Density-matrix bounds for NF₂⁻ as F1–N–F2 bends, (4e, 4o)

The model geometry is C2v, with these bond lengths in Å: each N–F 1.47. Angle: F1–N–F2 100°. From there the angle F1–N–F2 is set to θ = 75°, 90°, 105°, 120°, 135°, 150°, 165° and 180°. At each point H is the Coulomb Hamiltonian of 4 electrons in the 4 natural orbitals of a ¹A₁ CASSCF/STO-3G solution, with 11 inner orbitals (5 a₁, 1 a₂, 2 b₁, 3 b₂) kept full. This finite model is defined by its integrals in double precision, and its lower bounds say nothing about the continuum.

Orbitals at 105° (C2v labels; main atomic weights):
1 (b₂): σ(N–F); F 2p 70%, N 2p 30%
2 (a₁): σ(N–F); F 2p 54%, N 2p 44%
3 (a₁): σ*(N–F); N 2p 52%, F 2p 34%
4 (b₂): σ*(N–F); N 2p 67%, F 2p 28%

E(θ) is H's lowest singlet eigenvalue, in millihartree (mEh) from −249.531 hartree. The correlation energy will mean its depth below the restricted Hartree–Fock solution of H that is reached from Φ, the closed-shell determinant of these orbitals with most weight in that state. How do the lower bounds hold up along this path, and do MP2 or coupled cluster fall below them?

Energy bounds are rounded outwards (lower ones down, upper ones up), and MP2, CCSD and CCSD(T) energies towards E. The bounds' gaps, and the percentages that follow, come from the printed numbers, and are rounded up where marked ≤.

⟨H⟩ is linear in the one- and two-electron density matrices (the moments), so its minimum under conditions that every state obeys is a lower bound, here certified in interval arithmetic. The minimizing moments are called the optimum. With annihilators a, occupations n = a†a and their total N, ⟨B†B⟩ ≥ 0 for any linear combination B of monomials aa (D), a†a† (Q) or a†a (G). For aaa (T1) or a†aa (T2), the three-electron terms cancel in ⟨B†B + BB†⟩ ≥ 0. The moments are spin-invariant, and obey the sum rules ⟨X(N − 4)⟩ = ⟨XS_z⟩ = 0 for X = 1 or a†a.

Full CI gives the trial state Ψ (¹A₁), which is numerically exact, so the gaps below are the lower bounds' own slack.
θ | natural occupations | weight of Φ | correlation energy | E ≤
75° | 1.94 1.93 0.07 0.06 | 0.94 | 81.9 | −32.555
90° | 1.94 1.94 0.06 0.06 | 0.94 | 76.0 | −77.099
105° | 1.95 1.94 0.06 0.05 | 0.94 | 75.3 | −77.140
120° | 1.95 1.93 0.08 0.05 | 0.94 | 78.5 | −54.721
135° | 1.94 1.91 0.10 0.05 | 0.93 | 85.0 | −16.291
150° | 1.94 1.86 0.14 0.06 | 0.90 | 95.3 | 34.451
165° | 1.93 1.75 0.25 0.06 | 0.84 | 113 | 92.569
180° | 1.93 1.00 1.00 0.07 | 0.47 | 174 | 136.360

Lower bounds, with each gap as a share of the correlation energy:
θ | DQ | DQG | DQG+T1 | DQG+T1+T2
75° | −119.3 (106%) | −34.317 (2.2%) | −32.981 (0.52%) | −32.611 (0.068%)
90° | −146.4 (91%) | −78.509 (1.9%) | −77.420 (0.42%) | −77.151 (0.068%)
105° | −136.2 (78%) | −78.469 (1.8%) | −77.333 (0.26%) | −77.154 (0.019%)
120° | −106.5 (66%) | −56.108 (1.8%) | −54.834 (0.14%) | −54.722 (≤ 0.0013%)
135° | −61.4 (53%) | −17.840 (1.8%) | −16.394 (0.12%) | −16.292 (≤ 0.0012%)
150° | −2.8 (39%) | 32.642 (1.9%) | 34.343 (0.11%) | 34.450 (≤ 0.0011%)
165° | 64.4 (25%) | 90.43 (1.9%) | 92.419 (0.13%) | 92.567 (≤ 0.0018%)
180° | 120.00 (9.4%) | 135.679 (0.39%) | 136.305 (0.032%) | 136.359 (≤ 0.00058%)
mean seconds | 0.01 | 0.02 | 0.03 | 0.06

Next is the DQG optimum, uncertified. An eigenvalue is the least value of a condition's mean square over B with coefficients of norm 1 (– if above −10⁻⁵).
θ | DQG gap | largest difference from Ψ's occupations | T1 eigenvalue | T2 eigenvalue | gap closed by T1
75° | 1.762 | 0.0035 | −0.0038 | −0.0065 | 76%
90° | 1.410 | 0.0017 | −0.0037 | −0.0065 | 77%
105° | 1.329 | 0.0033 | −0.0040 | −0.0069 | 85%
120° | 1.387 | 0.0051 | −0.0042 | −0.0073 | 92%
135° | 1.549 | 0.0060 | −0.0044 | −0.0074 | 93%
150° | 1.809 | 0.0061 | −0.0051 | −0.0081 | 94%
165° | 2.139 | 0.0079 | −0.0051 | −0.0076 | 93%
180° | 0.681 | 0.0010 | −0.0012 | −0.0012 | 92%

At 105°, Ψ has the leading weights |2200⟩ 0.943, |1111⟩ 0.026, |2020⟩ 0.013 (digits are occupations of that point's natural orbitals, in order). The DQG optimum violates T1, for example on orbitals 1, 2 [σ(N–F)] and 3, 4 [σ*(N–F)]. Take B₁ = a₄↑a₂↓a₂↑ and B₂ = a₃↑a₂↑a₁↓ (braces are anticommutators).
rounded mean of | Ψ | DQG
{B₁†, B₁} = n₂↑n₂↓n₄↑ + (1−n₂↑)(1−n₂↓)(1−n₄↑) = 1 − n₂↑ − n₂↓ − n₄↑ + n₂↑n₂↓ + n₂↑n₄↑ + n₂↓n₄↑ | 0.0204 | 0.0274
{B₂†, B₂} = n₁↓n₂↑n₃↑ + (1−n₁↓)(1−n₂↑)(1−n₃↑) | 0.0114 | 0.0083
{B₁†, B₂} = −[n₂↑ + (1−n₂↑)]a†₂↓a†₄↑a₃↑a₁↓ = −a†₂↓a†₄↑a₃↑a₁↓ | 0.0151 | 0.0174
In the last column the cross term's size exceeds the Cauchy–Schwarz limit √(0.0274×0.0083) = 0.0151. For B = B₁ − 2B₂, ⟨B†B + BB†⟩ = 0.0274 + 4×0.0083 − 4×0.0174 = −0.0090, against 0.0056 in Ψ. Alone, this 2×2 block gives E ≥ −78.058, closing 31% of the gap.

That optimum also violates T2, for example on orbitals 1, 2 [σ(N–F)] and 3, 4 [σ*(N–F)]. Take B₁ = a†₁↓a₄↓a₂↑ and B₂ = a†₁↓a₃↓a₁↑.
rounded mean of | Ψ | DQG
{B₁†, B₁} = (1−n₁↓)n₂↑n₄↓ + n₁↓(1−n₂↑)(1−n₄↓) = n₁↓ − n₁↓n₂↑ − n₁↓n₄↓ + n₂↑n₄↓ | 0.0207 | 0.0277
{B₂†, B₂} = n₁↑(1−n₁↓)n₃↓ + (1−n₁↑)n₁↓(1−n₃↓) | 0.0116 | 0.0081
{B₁†, B₂} = [(1−n₁↓) + n₁↓]a†₂↑a†₄↓a₃↓a₁↑ = a†₂↑a†₄↓a₃↓a₁↑ | −0.0151 | −0.0174
In the last column the cross term's size exceeds the Cauchy–Schwarz limit √(0.0277×0.0081) = 0.0150. For B = B₁ + 2B₂, ⟨B†B + BB†⟩ = 0.0277 + 4×0.0081 − 4×0.0174 = −0.0095, against 0.0067 in Ψ. Alone, this 2×2 block gives E ≥ −78.222, closing 19% of the gap.

At 165°, where the DQG gap is largest in mEh, Ψ has the leading weights |2200⟩ 0.844, |2020⟩ 0.099, |1111⟩ 0.041. The DQG optimum violates T1, for example on orbitals 1 [σ(N–F)], 2 [nonbonding] and 3, 4 [σ*(N–F)]. Take B₁ = a₄↑a₃↓a₃↑, B₂ = a₄↑a₂↓a₂↑ and B₃ = a₄↑a₁↓a₁↑.
rounded mean of | Ψ | DQG
{B₁†, B₁} = n₃↑n₃↓n₄↑ + (1−n₃↑)(1−n₃↓)(1−n₄↑) = 1 − n₃↑ − n₃↓ − n₄↑ + n₃↑n₃↓ + n₃↑n₄↑ + n₃↓n₄↑ | 0.8459 | 0.8476
{B₂†, B₂} = n₂↑n₂↓n₄↑ + (1−n₂↑)(1−n₂↓)(1−n₄↑) | 0.1037 | 0.1097
{B₃†, B₃} = n₁↑n₁↓n₄↑ + (1−n₁↑)(1−n₁↓)(1−n₄↑) | 0.0091 | 0.0068
{B₁†, B₂} = [n₄↑ + (1−n₄↑)]a†₃↑a†₃↓a₂↓a₂↑ = a†₃↑a†₃↓a₂↓a₂↑ | −0.2917 | −0.3036
{B₁†, B₃} = [n₄↑ + (1−n₄↑)]a†₃↑a†₃↓a₁↓a₁↑ = a†₃↑a†₃↓a₁↓a₁↑ | −0.0686 | −0.0671
{B₂†, B₃} = [n₄↑ + (1−n₄↑)]a†₂↑a†₂↓a₁↓a₁↑ = a†₂↑a†₂↓a₁↓a₁↑ | 0.0269 | 0.0295
For B = B₁ + 3B₂ − 3B₃, the last column gives ⟨B†B + BB†⟩ = 0.8476 + 9×0.1097 + 9×0.0068 − 6×0.3036 + 6×0.0671 − 18×0.0295 = −0.0539, against 0.0383 in Ψ. Alone, this 3×3 block gives E ≥ 91.096, closing 31% of the gap.

At 180°, Ψ has the leading weights |2200⟩ 0.470, |2020⟩ 0.470, |1111⟩ 0.050. The DQG optimum violates T1, for example on orbitals 1 [σ(N–F)] and 2, 3, 4 [σ*(N–F)]. Take B₁ = a₂↑a₁↓a₁↑, B₂ = a₄↓a₄↑a₂↑ and B₃ = a₄↑a₃↓a₁↑.
rounded mean of | Ψ | DQG
{B₁†, B₁} = n₁↑n₁↓n₂↑ + (1−n₁↑)(1−n₁↓)(1−n₂↑) = 1 − n₁↑ − n₁↓ − n₂↑ + n₁↑n₁↓ + n₁↑n₂↑ + n₁↓n₂↑ | 0.47492 | 0.47868
{B₂†, B₂} = n₂↑n₄↑n₄↓ + (1−n₂↑)(1−n₄↑)(1−n₄↓) | 0.47492 | 0.47868
{B₃†, B₃} = n₁↑n₃↓n₄↑ + (1−n₁↑)(1−n₃↓)(1−n₄↑) | 0.03344 | 0.02842
{B₁†, B₂} = [n₂↑ + (1−n₂↑)]a†₁↑a†₁↓a₄↓a₄↑ = a†₁↑a†₁↓a₄↓a₄↑ | −0.09574 | −0.11089
{B₁†, B₃} = [n₁↑ + (1−n₁↑)]a†₁↓a†₂↑a₄↑a₃↓ = a†₁↓a†₂↑a₄↑a₃↓ | 0.09768 | 0.09286
{B₂†, B₃} = −[n₄↑ + (1−n₄↑)]a†₂↑a†₄↓a₃↓a₁↑ = −a†₂↑a†₄↓a₃↓a₁↑ | −0.09768 | −0.09286
For B = B₁ − B₂ − 6B₃, the last column gives ⟨B†B + BB†⟩ = 0.47868 + 0.47868 + 36×0.02842 + 2×0.11089 − 12×0.09286 − 12×0.09286 = −0.02638, against 0.00084 in Ψ. Alone, this 3×3 block gives E ≥ 136.034, closing 52% of the gap.

MP2, CCSD (iterated from the CISD amplitudes) and CCSD(T) are floating-point values for the same H, on the restricted Hartree–Fock solution that Φ relaxes to. A value below a lower bound is marked with the first rung that shows it. A ? means that the printed bounds do not decide. Unmarked values lie above E.
θ | HOMO–LUMO gap (hartree) | MP2 | CCSD | CCSD(T)
75° | 0.91 | −4.4 | −32.14 | −32.585 ?
90° | 0.96 | −50.4 | −76.88 | −77.142 ?
105° | 0.94 | −50.0 | −77.025 | −77.191 < DQG+T1+T2
120° | 0.85 | −25.5 | −54.678 | −54.787 < DQG+T1+T2
135° | 0.74 | 16.8 | −16.322 < DQG+T1+T2 | −16.388 < DQG+T1+T2
150° | 0.63 | 74.1 | 34.288 < DQG+T1 | 34.276 < DQG+T1
165° | 0.50 | 145.2 | 92.07 < DQG+T1 | 92.10 < DQG+T1
180° | 0.34 | 252.4 | 130.7 < DQG | 103.7 < DQ
CCSD(T) is below this H's exact energy at 105°, 120°, 135°, 150°, 165° and 180°, at 180° by at least 136.359 − 103.7 = 32.659 mEh (19% of the correlation energy). CCSD is below this H's exact energy at 135°, 150°, 165° and 180°, at 180° by at least 136.359 − 130.7 = 5.659 mEh (3.3% of the correlation energy).

One point's lower bound and another's upper bound enclose E(180°) − E(105°), which the trial energies put at 213.5.
conditions | at least | at most | width over that
DQG | 135.679 − (−77.140) = 212.819 | 136.360 − (−78.469) = 214.829 | 0.94%
DQG+T1 | 136.305 − (−77.140) = 213.445 | 136.360 − (−77.333) = 213.693 | 0.12%
DQG+T1+T2 | 136.359 − (−77.140) = 213.499 | 136.360 − (−77.154) = 213.514 | 0.0070%
Even the last rung cannot show that 105° is lower than 90°.